Deep tunnelling of CD₃ in propionyl bromide

The CD₃ group of propionyl bromide (SMILES CCC(=O)Br), with the dihedral O–C–C–C near 0°, turns about its C–C bond. In cm⁻¹, on 2π-periodic functions,

H = −2.92 d²/dφ² + V, V = 932(1 − cos 3φ)/2 + 11(1 − cos 6φ)/2.

V was fitted to MP2/def2-TZVP energies along a relaxed scan, and F = 2.92 comes from the reduced moment of inertia; the rounded numbers define H.

The ground state, of energy E₀, has period 2π/3. The lowest level whose state gains a phase exp(2πi/3) over that angle lies higher by δ. Bound δ without subtracting two energies. All claims are about this model, not about experiment.

Bounds on E₀, δ and the integrals M and R are rounded outwards (lower ones down, upper ones up), but the tabulated q± and ψ± to the nearest. Ratios, percentages and bounds on δ come from the printed numbers.

Put θ = 3φ, let ψ be the ground state, and write M = ∫ψ² dθ and R = ∫ψ⁻² dθ over one period. Write the other state as fψ, with f(θ + 2π) = exp(2πi/3)f(θ). Then δ = min 26.28∫ψ²|f′|²/∫ψ²|f|². Over any period f changes by √3|f|, so by Cauchy–Schwarz 3|f|² ≤ R∫ψ²|f′|², and δ ≥ 78.84/(MR). Since 4·11 < 932, V rises all the way from θ = 0 to π, and ψ falls. Now try f = 1 + (exp(2πi/3) − 1)t, with t(θ) = R⁻¹∫₀^θ ψ⁻². It has |f|² = 1 − 3t(1 − t), and ψ²t ≤ θ/R up to π, so ∫ψ²|f|² ≥ M − 3π²/R and δ ≤ 78.84/(MR − 3π²).

A rough E₀ is enough. With c = cos θ, exp(2.9c) has local energy 255.9852 − 389.788c + 210.0148c² ≥ 75.1, which is Barta's lower bound. The state cos^12(θ/2) has ⟨c⟩ = 12/13 and energy 26.28·12²/92 + 932/26 + 11·25/(13·14) ≈ 41.13 + 35.85 + 1.51. So 75.1 ≤ E₀ ≤ 78.5.

Start at the barrier top with ψ = 1, ψ′ = 0, and follow ψ″ = qψ, q = (V − E₀)/26.28, into the well. By Sturm's comparison a larger q makes ψ larger. On 6 steps of 30°, use q₊ = (max V − 75.1)/26.28 or q₋ = (min V − 78.5)/26.28, with values of ψ± at each step's end:

θ | V | q₋ | q₊ | ψ₋ | ψ₊
180° to 150° | 932.0 to 872.3 | 30.21 | 32.61 | 8.91 | 9.97
150° to 120° | 872.3 to 707.3 | 23.93 | 30.34 | 122 | 181
120° to 90° | 707.3 to 477.0 | 15.16 | 24.05 | 1060 | 2510
90° to 60° | 477.0 to 241.3 | 6.193 | 15.29 | 4920 | 21800
60° to 30° | 241.3 to 65.2 | −0.5068 | 6.322 | 11000 | 103000
30° to 0° | 65.2 to 0.0 | −2.987 | −0.3774 | held | 235000

The first entries are cosh(5.496π/6) and cosh(5.710π/6). ψ₋ is held constant from the step on which it would turn down, since the true ψ keeps rising. Integrating exactly, M ≤ 2∫ψ₊² ≤ 3.57×10¹⁰ and R ≤ 2∫ψ₋⁻² ≤ 0.365, which already proves δ ≥ 6.05×10⁻⁹ cm⁻¹. The table refines the steps, and its starred rows use 78.184 ≤ E₀ ≤ 78.185, from 13 plane waves and a Schur complement.

steps | M | R | δ | upper/lower | time
6 | [2.08×10⁸, 3.57×10¹⁰] | [0.350, 0.365] | [6.05×10⁻⁹, 1.09×10⁻⁶] | 180 | 1 ms
20 | [1.49×10⁹, 7.33×10⁹] | [0.3505, 0.3529] | [3.04×10⁻⁸, 1.51×10⁻⁷] | 5.0 | 2 ms
100 | [2.75×10⁹, 4.10×10⁹] | [0.35084, 0.35181] | [5.46×10⁻⁸, 8.18×10⁻⁸] | 1.50 | 10 ms
500 | [3.10×10⁹, 3.64×10⁹] | [0.35093, 0.35169] | [6.15×10⁻⁸, 7.25×10⁻⁸] | 1.18 | 40 ms
2500 | [3.17×10⁹, 3.55×10⁹] | [0.35095, 0.35167] | [6.31×10⁻⁸, 7.09×10⁻⁸] | 1.12 | 200 ms
2500* | [3.207×10⁹, 3.247×10⁹] | [0.351589, 0.351600] | [6.905×10⁻⁸, 6.993×10⁻⁸] | 1.013 | 200 ms
20000* | [3.2244×10⁹, 3.2295×10⁹] | [0.3515935, 0.3515951] | [6.943×10⁻⁸, 6.955×10⁻⁸] | 1.0017 | 1.5 s

At 2500 steps the rough E₀ accounts for 89% of ln(upper/lower). In the end E₀ is known to 0.001 cm⁻¹ and δ to 1.2×10⁻¹⁰, or 0.17% of itself; subtraction would need both levels to 12 digits (uncertified, it gives 6.9488×10⁻⁸). Half a tunnelling period of the CD₃ group in propionyl bromide is about 0.00024 s. Mathieu's deep-well formula 157.68·√(2/π)·s^(3/4)·exp(−4√s), with s = 932/26.28 ≈ 35.4642 and the term 11(1 − cos 6φ)/2 ignored, gives 8.26×10⁻⁸, or 1.19 times the lower bound.

Gaps and ratios use the printed bounds unless stated. Intermediate decimals and uncertified values are each rounded from full precision. The final bounds are the row with 20000 steps, and the worked staircase is the first row.